A one-dimensional mixture of three Bose gases and one Fermi gas with contact repulsion

Spinless particles fill an infinite line, with ħ = 1, total density 1 and pair potentials λc δ(x − x′). We bound the ground-state energy per particle, E, at λ = 0.02, 0.2, 1 and 5.

Species | Density | Mass | c with A | c with B | c with C | c with D
A (boson) | 0.1 | 1 | 4 | 2 | 0 | 1
B (boson) | 0.1 | 5 | 2 | 5 | 1 | 0
C (boson) | 0.4 | 1 | 0 | 1 | 2 | 2
D (fermion) | 0.4 | 2 | 1 | 0 | 2 | –

Bounds on E and e(γ) are rounded outwards (lower ones down, upper ones up). Gaps come from the printed numbers.

A Lieb–Liniger gas of density n, inverse mass μ and coupling g has the energy density μn³e(γ)/2, with γ = g/(μn). Here e rises from γ at weak coupling to π²/3, and is enclosed from its integral equation, at the unrounded γ. The lowest state of any symmetry is bosonic, so this is a lower bound for any set of species that share μ and g. Split H into such pieces, where the μ's of those that hold a species add to at most its 1/mass, and the g's of those that hold a pair to at most its λc. The pieces' energies add to a lower bound. Like fermions never meet, so their coupling counts as ∞.

λ | Piece | n | μ | g | γ | e(γ) ≥ | Energy
0.02 | AB | 0.2 | 0.15 | 0.04 | 1.33 | 0.7923 | 0.00048
0.02 | AD | 0.5 | 0.0038 | 0.02 | 10.5 | 2.346 | 0.00056
0.02 | CD | 0.8 | 0.022 | 0.04 | 2.27 | 1.141 | 0.00643
0.02 | A | 0.1 | 0.8462 | 0.02 | 0.236 | 0.1911 | 0.00008
0.02 | B | 0.1 | 0.05 | 0.06 | 12.0 | 2.434 | 0.00006
0.02 | D | 0.4 | 0.4742 | ∞ | ∞ | 3.289 | 0.04991
So E ≥ 0.0575. Unused coupling: BC 0.02.
0.2 | AB | 0.2 | 0.2 | 0.392 | 9.80 | 2.296 | 0.0018
0.2 | AD | 0.5 | 0.036 | 0.2 | 11.1 | 2.383 | 0.0054
0.2 | CD | 0.8 | 0.22 | 0.4 | 2.27 | 1.141 | 0.0643
0.2 | A | 0.1 | 0.764 | 0.208 | 2.72 | 1.276 | 0.0005
0.2 | D | 0.4 | 0.244 | ∞ | ∞ | 3.289 | 0.0257
So E ≥ 0.097. Unused coupling: AB 0.008, BB 0.608, BC 0.2.
1 | BC | 0.5 | 0.2 | 0.12 | 1.20 | 0.7333 | 0.0092
1 | CD | 0.8 | 0.5 | 1.85 | 4.63 | 1.704 | 0.2181
1 | A | 0.1 | 1 | 4 | 40.0 | 2.984 | 0.0015
1 | C | 0.4 | 0.3 | 0.03 | 0.250 | 0.2009 | 0.0019
So E ≥ 0.230. Unused coupling: AB 2, AD 1, BB 4.88, BC 0.88, CD 0.15.
5 | BC | 0.5 | 0.2 | 1.1 | 11.0 | 2.376 | 0.0297
5 | CD | 0.8 | 0.5 | 7.9 | 19.8 | 2.718 | 0.3479
5 | A | 0.1 | 1 | 20 | 200 | 3.225 | 0.0016
5 | C | 0.4 | 0.3 | 1 | 8.33 | 2.177 | 0.0209
So E ≥ 0.400. Unused coupling: AB 10, AD 5, BB 23.9, BC 3.9, CD 2.1.

From above, a group of species shares one Lieb–Liniger wavefunction, with μ averaged over its particles and g over its pairs. Groups that overlap are independent, and add the mean field λc n n′ for each two of their species. Separate domains divide the line; n is then the density inside one, and its energy is weighted by its share.

λ | Group | Domain (share) | n | μ | g | γ | e(γ) ≤ | Energy
0.02 | A | 1 (1) | 0.1 | 1 | 0.08 | 0.800 | 0.5372 | 0.00027
0.02 | B | 1 (1) | 0.1 | 0.2 | 0.1 | 5.00 | 1.769 | 0.00018
0.02 | C | 1 (1) | 0.4 | 1 | 0.04 | 0.100 | 0.08724 | 0.00279
0.02 | D | 1 (1) | 0.4 | 0.5 | ∞ | ∞ | 3.290 | 0.05264
Mean field adds 0.00840, so E ≤ 0.0643.
0.2 | AB | 1 (1) | 0.2 | 0.6 | 0.65 | 5.42 | 1.835 | 0.0044
0.2 | C | 1 (1) | 0.4 | 1 | 0.4 | 1.00 | 0.6393 | 0.0205
0.2 | D | 1 (1) | 0.4 | 0.5 | ∞ | ∞ | 3.290 | 0.0526
Mean field adds 0.0800, so E ≤ 0.158.
1 | A | 1 (0.44) | 5/22 | 1 | 4 | 17.6 | 2.661 | 0.0069
1 | C | 1 (0.44) | 10/11 | 1 | 2 | 2.20 | 1.118 | 0.1848
1 | B | 2 (0.56) | 5/28 | 0.2 | 5 | 140 | 3.198 | 0.0010
1 | D | 2 (0.56) | 5/7 | 0.5 | ∞ | ∞ | 3.290 | 0.1679
So E ≤ 0.361.
5 | A | 1 (0.52) | 5/26 | 1 | 20 | 104 | 3.167 | 0.0059
5 | C | 1 (0.52) | 10/13 | 1 | 10 | 13.0 | 2.486 | 0.2942
5 | B | 2 (0.48) | 5/24 | 0.2 | 25 | 600 | 3.269 | 0.0014
5 | D | 2 (0.48) | 5/6 | 0.5 | ∞ | ∞ | 3.290 | 0.2285
So E ≤ 0.530.

Method | λ = 0.02 | λ = 0.2 | λ = 1 | λ = 5
E ≥, pieces of one species (0.03 s per λ) | 0.0558 | 0.074 | 0.111 | 0.144
E ≥, pieces of up to two species (0.08 s) | 0.0575 | 0.097 | 0.230 | 0.400
E ≥, pieces of up to three species (0.08 s) | 0.0575 | 0.097 | 0.230 | 0.400
E ≥, pieces of up to four species (0.09 s) | 0.0575 | 0.097 | 0.230 | 0.400
E ≤, all independent | 0.0643 | 0.159 | 0.532 | 2.245
E ≤, one group | 1.1844 | 1.185 | 1.185 | 1.185
E ≤, all apart | 0.1271 | 0.314 | 0.611 | 0.933
E ≤, best grouping | 0.0643 | 0.158 | 0.361 | 0.530
best gap/upper bound | 11% | 39% | 36% | 25%